Bound states of a waveguide link with two leads

· · A · · · ·
· · B · · C ·
D E F G H I →
J K L · ↓ · ·
· · M · · · ·

The lettered columns are 3, 3, 2, 3, 3 and 3 wide, and the rows, from the top, 2, 3, 2, 2 and 3 high. Each arrow continues its row or column to infinity. With hard walls, bound the eigenvalues λₙ of −∇² below the continuum.

Bounds are rounded outwards (lower ones down, upper ones up). Gaps and binding energies come from the printed numbers.

The leads are 2 and 3 wide, so the continuum's edge is π²/9 = 1.096623. Hersch's method gives each shared border its own number p, and adds p∫ψ² over that border to the energy on one side and −p∫ψ² on the other, which changes nothing in total. Each piece then separates into intervals with these Robin coefficients at their ends (∞ at walls), and λ₁ is at least the lowest piece's level. The table gives each interval's two coefficients and its ground state, with rounded constants and coordinates measured within the piece, and adds up the exact levels, each rounded down.

piece | x ends: ground state | y ends: ground state | level ≥
A | (∞, ∞): sin(πx/2) | (−1.33, ∞): sinh(1.32(2−y)) | 2.467 − 1.733 = 0.734
B | (∞, ∞): sin(πx/2) | (−1.32, 1.33): sinh(1.32(3−y) + 2.8) | 2.467 − 1.743 = 0.724
C | (∞, ∞): sin(πx/3) | (−0.65, ∞): sinh(0.619(3−y)) | 1.096 − 0.384 = 0.712
D | (∞, −0.22): sin(0.325x) | (−0.01, ∞): sin(0.779(2−y)) | 0.105 + 0.606 = 0.711
E | (0.22, 0.08): cos(0.299x − 0.63) | (0.01, ∞): sin(0.792(2−y)) | 0.089 + 0.626 = 0.715
F | (−0.08, 1.32): sin(0.521(2−x) + 0.38) | (0.15, 1.32): sin(0.664(2−y) + 0.47) | 0.271 + 0.440 = 0.711
G | (−1.32, 0.62): cosh(1.32(3−x) + 0.51) | (∞, ∞): sin(πy/2) | −1.744 + 2.467 = 0.723
H | (−0.62, 0.65): sinh(0.619(3−x) + 1.9) | (0.62, ∞): sin(1.05(2−y)) | −0.384 + 1.106 = 0.722
I | (−0.65, 1.32): sinh(0.640(3−x) + 0.53) | (∞, 0.65): sin(1.06y) | −0.411 + 1.124 = 0.713
J | (∞, −0.24): sin(0.297x) | (∞, 0.01): sin(0.792y) | 0.088 + 0.626 = 0.714
K | (0.24, 0.11): cos(0.323x − 0.64) | (∞, −0.01): sin(0.779y) | 0.104 + 0.606 = 0.710
L | (−0.11, ∞): sin(0.708(2−x)) | (1.32, −0.15): sin(0.460y + 0.34) | 0.501 + 0.211 = 0.712
M | (∞, ∞): sin(πx/2) | (∞, −1.32): sinh(1.32y) | 2.467 − 1.740 = 0.727

The lead at H, with p = −0.62, has π²/9 − 0.62² ≥ 0.712 and the lead at I, with p = −1.32, has π²/4 − 1.32² ≥ 0.725. So λ₁ ≥ 0.710.

Cutting off a lead 1.5 widths down with a Robin wall of coefficient κ leaves a tail that costs at least its threshold minus κ². So λₙ is at least the smaller of that and the cut region's n-th level, which finite elements bound by Lehmann–Goerisch. The same functions, with tails that decay at the rate κ, give upper bounds. Binding is the edge minus the upper bound.

n | widest lead's κ | lower | upper | binding/edge | gap/binding
1 | 0.5988 | 0.737952 | 0.737957 | 32.7% | 0.0014%

Neumann cuts at the arrows' tails (Robin ones in narrower leads) leave level 2 at or above 1.128, so exactly one level lies below the edge. The maps give the trial probabilities in percent (uncertified).

n = 1, with under 1% in the leads:
 ·  · <1  ·  ·  ·
 ·  · <1  ·  · <1
10 32  9 <1 <1 <1
10 31  8  ·  ·  ·
 ·  · <1  ·  ·  ·